Delsarte–Yudin and Cohn–Woo three-point bounds for 58 particles on the sphere S⁶ with the Gaussian core exp(−1.5r²)

N = 58 classical particles lie on the unit sphere in ℝ⁷, and r is the chord between two. The energy E sums exp(−1.5r²) over all 1653 pairs, and E₀ is its minimum.

Bounds are rounded outwards (lower ones down, upper ones up). The percentages that pairs and triples leave or close come from the printed bounds, and shares of the slack are rounded so that they add up.

With t = x·y = 1 − r²/2, a pair has f(t) = exp(3t − 3). The zonal polynomials of S⁶ are P₁ = t, P₂ = (7t² − 1)/6, P₃ = (3t³ − t)/2, P₄ = (33t⁴ − 18t² + 1)/16, P₅ = (143t⁵ − 110t³ + 15t)/48, P₆ = (143t⁶ − 143t⁴ + 33t² − 1)/32, … By the addition theorem, each structure factor S_k = 1 + (1/29) Σ_pairs P_k(t) is a sum of squares. For h = Σ c_k P_k,
E = 1682 c₀ − 29 h(1) + Σ_pairs (f − h) + 29 Σ_(k≥1) c_k S_k,
so E₀ ≥ 1682 c₀ − 29 h(1) if h ≤ f and c₁, c₂, … ≥ 0.

Where should h touch f? The uniform moments are ⟨t^j⟩ = 0, 1/7, 0, 1/21, 0, 5/231, … If S₁ to S_m vanished, a particle's 57 partners would have Σ t^j = 58⟨t^j⟩ − 1 = −1, 51/7, −1, 37/21, −1, 59/231, … up to j = m. Rule m, the Gauss or Radau quadrature for these sums, puts w partners at each root t of a polynomial. As f's derivatives are nonnegative, its Hermite interpolant there is an h ≤ f. Each has c_k ≥ 0, and proves E₀ ≥ 29 Σ w f. The last column is the rule's own 1 + Σ w P_(m+1)(t), which no real configuration can make negative. All entries are calculated from the unrounded t and w.
m | polynomial | t (w) | f(t) | lower bound | S_(m+1)
1 | 57t + 1 | −0.018 (57) | 0.04723 | 78.0 | −8.5
2 | (t + 1)(98t − 11) | −1 (6.65), 0.112 (50.35) | 0.002479, 0.06972 | 102.2 | −8.4
3 | 175t² + 21t − 22 | −0.420 (25.14), 0.300 (31.86) | 0.01414, 0.1223 | 123.33 | −1.5
4 | (t + 1)(99t² − t − 11) | −1 (1.07), −0.328 (28.28), 0.338 (27.65) | 0.002479, 0.01859, 0.1374 | 125.502 | −0.17
5 | 69t³ + 63t² − 9t − 7 | −0.937 (1.44), −0.318 (28.26), 0.341 (27.31) | 0.002997, 0.01921, 0.1385 | 125.578 | 3.5
At m = 6, the rule has a root outside (−1, 1). Rule 5 has S₇ = 0.67, S₈ = 0.26, S₉ = 0.65, S₁₀ = 1.5, S₁₁ = 0.96, and nothing negative up to k = 20, so by duality those degrees add nothing.

For an explicit h of degree 5, round the nodes to −0.95, −0.95, −0.3, −0.3, 0.35, 0.35 (doubled where h is tangent). Calculated unrounded and shown to 6 decimals, f's divided differences are
order 0: 0.00288, 0.00288, 0.020242, 0.020242, 0.142274, 0.142274
order 1: 0.00864, 0.026711, 0.060726, 0.187742, 0.426822
order 2: 0.027802, 0.052331, 0.195409, 0.367816
order 3: 0.037737, 0.11006, 0.265241
order 4: 0.055633, 0.11937
order 5: 0.049028
h = 0.00288 + 0.00864(t + 0.95) + 0.027802(t + 0.95)² + 0.037737(t + 0.95)²(t + 0.3) + 0.055633(t + 0.95)²(t + 0.3)² + 0.049028(t + 0.95)²(t + 0.3)²(t − 0.35)
= 0.049521 + 0.148425t + 0.227801t² + 0.238473t³ + 0.161043t⁴ + 0.049028t⁵
= 0.089733 + 0.235345 P₁ + 0.270551 P₂ + 0.184125 P₃ + 0.078082 P₄ + 0.016457 P₅.
Here f − h = (t + 0.95)²(t + 0.3)²(t − 0.35)² f⁽⁶⁾(ξ)/720 ≥ 0, h(1) = 0.87429 and E₀ ≥ 125.57.

Could real particles follow rule 5? Call its shells A, B, C. The polynomials ℓ_a = Σ ℓ_ak P_k that are 1 on shell a and 0 on the others are 0.0437 − 0.0299 P₁ + 1.0834 P₂, 0.4332 − 1.4604 P₁ − 2.1019 P₂, 0.5231 + 1.4902 P₁ + 1.0185 P₂. Sums of their products would be uniform averages, so a pair in shell c, at t, would carry 58 Σ ℓ_ak ℓ_bk P_k(t)/n_k − ℓ_a(1)δ_bc − ℓ_b(1)δ_ac triangles with the other sides a and b, where n_k = 1, 7, 27 counts harmonics. The table uses the unrounded t and ℓ, and takes each triangle on one of its sides.
ab on c | Gram determinant | count
AA on A | −3.276 | 0.07
AB on A | −1.413 | −0.304
AC on A | −0.272 | 0.67
BB on A | −0.268 | 2.466
BC on A | 0.108 | 26.094
CC on A | −0.328 | 0.546
BB on B | 0.634 | 11.067
BC on B | 0.751 | 16.063
CC on B | 0.593 | 9.92
CC on C | 0.73 | 16.016
The count is negative for AB on A. The count is positive, although a negative determinant forbids the triangle, for AA on A, AC on A, BB on A and CC on A.

For three distinct particles x, y, z let u = x·y, v = x·z, p = y·z − uv and q = (1 − u²)(1 − v²). The zonal polynomials of the azimuths about x become Q₀ = 1, Q₁ = p, Q₂ = (6p² − q)/5, Q₃ = (8p³ − 3pq)/5, Q₄ = (80p⁴ − 48p²q + 3q²)/35, Q₅ = (24p⁵ − 20p³q + 3pq²)/7, … Averaged over triples, M_k[i, j] = 56⟨u^i v^j Q_k⟩ + ⟨u^(i+j) (1 − u²)^k⟩ is positive semidefinite, by the same addition theorem, and the Gram determinant requires q ≥ p². A semidefinite program adds this up to total degree D, and interval arithmetic verifies its bound.
D | moments | nearest shells t (w) with w > 0.06, uncertified | lower bound | seconds
10 | 66 | −1 (0.9), −0.91 (0.2), −0.37 (19.8), −0.2 (9.3), 0.34 (26.9) | 125.601 | 0.6
12 | 101 | −0.99 (1), −0.33 (28.4), 0.34 (27.6) | 125.615 | 1.4
14 | 146 | …, −0.8 (0.1), −0.33 (27.6), 0.02 (1.4), 0.33 (23.1), 0.4 (3.8) | 125.621 | 4.4
16 | 203 | −0.98 (1), −0.33 (28.3), 0.33 (27.7) | 125.623 | 14
At D = 12, 14 and 16 the partners aren't all resolved into sharp shells. Each t is a group's mean, and the rms spread about the means is 0.05, 0.04 and 0.06.

The best of 1000 numerical descents has, numerically, 3 kinds of site (42 + 14 + 2), with t from −1 to 0.522. Its verified energy gives 125.623 ≤ E₀ ≤ 125.726. Random positions average 150.40, so the correlation energy (the amount that the upper bound saves) is 24.67. Pairs alone leave 0.60% of the correlation energy. Triples close 15.5% of that at D = 10, 25.0% at D = 12, 29.1% at D = 14 and 30.4% at D = 16, leaving 0.42%.

At D = 12 the gain over pairs (uncertified) falls to 91% without M₀, 51% without M₁, 45% without M₂ and 68% without M₃. It stays above 95% without any one of q ≥ p², M₄ and M₅. These tests don't cover the other constraints. At D = 16, S₁ to S₇ are 0, 0, 0, 0.00044, 0.0022, 3.7, 0.034 in the relaxed optimum (where 0 means under 10⁻⁴) and 0, 0.00053, 0, 0.035, 0, 3.7, 0 in the trial. On the trial, the certificate's slack comes from M₃ (28%), M₂ (26%), M₄ (26%), penalized triangles (15%) and smaller terms (5%).